Quenched free energy of a disordered hard-core gas on a chain

No two neighbouring sites of an infinite chain may both be occupied. A step adds a site, with weight u if occupied or v if empty. Steps are independently of type A with (u, v) = (4, 1) or B with (u, v) = (1, 4), with probabilities 4/5 and 1/5. Bound γ = lim ⟨ln Z⟩/N = −βf per step.

Bounds are rounded outwards (lower ones down, upper ones up), as are the least and greatest ratios below. Gaps come from the printed numbers.

The state is the last site, empty or occupied. From the old state (row) to the new (column), the transfer matrices are A = [1 4; 1 0] and B = [4 1; 4 0].

By Jensen, averaging Z itself bounds γ from above: (4/5)A + (1/5)B = [8 17; 8 0]/5 has the characteristic polynomial 25λ² − 40λ − 136 and top eigenvalue (4 + 2√38)/5 ≈ 3.26577, so γ ≤ 1.1835. Multiplying each type's matrix by some c > 0 only adds ⟨ln c⟩ to γ, but can improve this annealed bound (Morita). Annealing shifts the types' frequencies to 0.649 and 0.351, and c = (5, 2) counters that. It gives [28 82; 28 0]/5, with eigenvalue (14 + 2√623)/5 ≈ 12.7840, and subtracting (4/5) ln 5 + (1/5) ln 2 leaves γ ≤ 1.1221. Such weights on runs of 2, 3 and 4 steps give 1.11986, 1.11946 and 1.119315. From below, ln Z is convex in the entries' logarithms, so each entry may be replaced by its geometric mean: [1.31951 3.03143; 1.31951 0] has eigenvalue 2.7658, and γ ≥ 1.0173.

End the product of matrices with the column e = (3, 1), which doesn't change γ. A step M after the k steps W multiplies Z by a weighted mean of the ratios of WMe's components to We's, whatever came earlier. So the mean logarithms of the least and greatest ratio bound γ.
k = 0: Ae = (7, 3): 7/3 to 3; Be = (13, 12): 13/3 to 12. So (4/5) ln(7/3) + (1/5) ln(13/3) ≤ γ ≤ (4/5) ln 3 + (1/5) ln 12, or 0.971 ≤ γ ≤ 1.376.
k = 1: AAe = (19, 7): 7/3 to 19/7; ABe = (61, 13): 13/3 to 61/7; BAe = (31, 28): 7/3 to 31/13; BBe = (64, 52): 13/3 to 64/13. So (4/5) ln(7/3) + (1/5) ln(13/3) ≤ γ ≤ (16/25) ln(19/7) + (4/25) ln(61/7) + (4/25) ln(31/13) + (1/25) ln(64/13), or 0.971 ≤ γ ≤ 1.189.
k = 2: AAAe = (47, 19): 47/19 to 19/7; AABe = (113, 61): 113/19 to 61/7; ABAe = (143, 31): 143/61 to 31/13; ABBe = (272, 64): 272/61 to 64/13; BAAe = (83, 76): 83/31 to 19/7; BABe = (257, 244): 257/31 to 61/7; BBAe = (152, 124): 19/8 to 31/13; BBBe = (308, 256): 77/16 to 64/13. So 1.082 ≤ γ ≤ 1.189.
k = 3: AAAAe = (123, 47): 47/19 to 123/47; AAABe = (357, 113): 113/19 to 357/47; AABAe = (267, 143): 143/61 to 267/113; AABBe = (528, 272): 272/61 to 528/113; ABAAe = (387, 83): 83/31 to 387/143; ABABe = (1233, 257): 257/31 to 8.623; ABBAe = (648, 152): 19/8 to 81/34; ABBBe = (1332, 308): 77/16 to 333/68; BAAAe = (207, 188): 47/19 to 207/83; BAABe = (513, 452): 113/19 to 513/83; BABAe = (603, 572): 143/61 to 603/257; BABBe = (1152, 1088): 272/61 to 4.483; BBAAe = (408, 332): 83/31 to 51/19; BBABe = (1272, 1028): 257/31 to 159/19; BBBAe = (732, 608): 19/8 to 183/77; BBBBe = (1488, 1232): 77/16 to 372/77. The unrounded ratios give 1.082 ≤ γ ≤ 1.138.

Gaps are relative to the plain annealed bound's excess over the last row's midpoint, 0.0642.
k | sequences | γ ≥ | γ ≤ | gap | time
3 | 16 | 1.082 | 1.138 | 87% | <0.01 s
4 | 32 | 1.110 | 1.138 | 44% | <0.01 s
5 | 64 | 1.110 | 1.124 | 22% | <0.01 s
6 | 128 | 1.1168 | 1.1240 | 11% | <0.01 s
7 | 256 | 1.1168 | 1.1205 | 5.8% | <0.01 s
8 | 512 | 1.1186 | 1.1205 | 3.0% | <0.01 s
10 | 2,048 | 1.11910 | 1.11957 | 0.73% | 0.01 s
12 | 8,192 | 1.11921 | 1.11934 | 0.20% | 0.03 s
14 | 32,768 | 1.119248 | 1.119279 | 0.048% | 0.2 s
16 | 131,072 | 1.1192561 | 1.1192640 | 0.012% | 0.8 s
18 | 524,288 | 1.1192580 | 1.1192601 | 0.0033% | 3 s

The periodic chain AABAA = [185 164; 101 84] grows at 1.1217 per step, above γ. Long pure stretches, with eigenvalues (1 + √17)/2 and 2 + 2√2, give 1.0674, below γ.